The spin of four strongly repelling electrons on a ring of 9 sites with bonds to first and second neighbours

The nine sites have one orbital each, and the 18 bonds are 1–2–…–9, 1–3, 1–8, 1–9, 2–4, 2–9, 3–5, 4–6, 5–7, 6–8 and 7–9. The Hamiltonian is H = −t Σ hᵢⱼ + U Σ nᵢ↑nᵢ↓, where hᵢⱼ = Σσ (c†ᵢσ cⱼσ + h.c.) hops along a bond. Here t = −1, so energies are in units of |t|.

This finite Hubbard model holds four electrons, and E(S) is its lowest energy with total spin S. Which spin does the ground state have at large U, and from which U on can that be proved?

Each U that suffices for the proof is rounded up (after a tiny safety margin that can shift even round values), and any U up to which a trial state wins is rounded down. Ratios come from the printed numbers.

The one-electron levels are −2 (twice), −1.5321 (twice), −0.3473 (twice), 1.8794 (twice) and 4. The fully polarized state fills the lowest four, for an energy of −7.0642 at any U. Let T be the hopping, P project on states with no doubly occupied site, and Q = 1 − P. At U = ∞ only PTP is left.

S | multiplets in P | in Q | lowest of T | lowest of PTP
0 | 252 | 288 | −8.0000 | −6.7423
1 | 378 | 252 | −7.5321 | −6.6846
2 | 126 | 0 | −7.0642 | −7.0642

The quintet wins at U = ∞, and since that state feels no repulsion, its energy E* ≈ −7.0642 is an upper bound at every U. For another spin, let γ be the height of PTP above E*, and κ the depth of T below E*, so that Q(H − E*)Q ≥ U − κ. With B = QTP, the Schur complement shows that this spin lies above E* once U > κ + ‖B(PTP − E*)⁻¹B†‖, and more crudely once U > κ + ‖B‖²/γ. For S = 0 the crude value is about 0.9358 + 28.73/0.3219. Keeping all of QHQ gives the exact U at which the spin passes E*. Each value is rounded up and verified (0.4 s in all), and covers every larger U.

S | κ | γ | ‖B‖² | U that suffices: crude | with the resolvent | with all of QHQ
0 | 0.9358 | 0.3219 | 28.73 | 90.2 | 11 | 6.81
1 | 0.4679 | 0.3796 | 18.91 | 50.3 | 6.79 | 2.69

So the ground state is a quintet for every U ≥ 6.81. The crude test asks for 13 times that, and the resolvent for 1.62 times. A trial state with S = 0 beats E* at U = 6.8 and below. Uncertified values of E(S) − E*, for the spins that depend on U, are:

U | S = 0 | S = 1
0.5 | −0.741 | −0.321
1 | −0.591 | −0.210
2 | −0.381 | −0.064
5 | −0.084 | 0.122
10 | 0.087 | 0.226
20 | 0.195 | 0.294

Other electron numbers N < 9 go the same way, where no spin has over 2600 multiplets.

N | E* | other S | κ | γ | ‖B‖² | U with the resolvent | with all of QHQ
2 | −4.0000 (S = 1) | 0 | 0.0000 | 0.4113 | 16.00 | 4.01 | 0.01
3 | −5.5321 (S = 3/2) | 1/2 | 0.4679 | 0.1416 | 17.15 | 11.6 | 7.62
5 | −7.4115 (S = 5/2) | 1/2 | 2.1206 | 0.1834 | 29.02 | 36.6 | 31.6
5 | the same | 3/2 | 1.6527 | 0.1017 | 19.07 | 42.5 | 38.1